Bound states of a waveguide link with two leads

← A
· ↓

The lettered column is 5 wide, and the row is 4 high. Each arrow continues its row or column to infinity. With hard walls, bound the eigenvalues λₙ of −∇² below the continuum.

Bounds are rounded outwards (lower ones down, upper ones up).

The leads are 4 and 5 wide, so the continuum's edge is π²/25 = 0.3947842. Cutting off the leads and separating these pieces, with Neumann conditions on all sides that aren't entirely wall, can only lower any level that lies below the edge:

piece | size | hard on | levels/π²
A | 5×4 | right, top | (1/10)² + (1/8)² = 41/1600; too high: (3/10)² + (1/8)² = 169/1600

With one value below 1/25, at most one level lies there. Hard walls around A give 41/400, too high to show binding.

Cut each lead off. A hard wall at the cut raises the levels. A Robin wall with the coefficient κ = √(t − ε), where t is that lead's threshold, can only lower any level that lies below the energy ε. With ε at the edge, finite elements (Lehmann–Goerisch from below, Ritz from above) bracket the count:

lead kept, in widths | Robin levels ≥ | hard levels ≤ | count | time
0 | 0.3762, 1.211 | 1.012 | 0 to 1 | 0.1 s
1/2 | 0.4117 | 0.5367 | 0 | 0.3 s
3/2 | 0.4022 | 0.4351 | 0 | 0.2 s

So no level lies below the edge.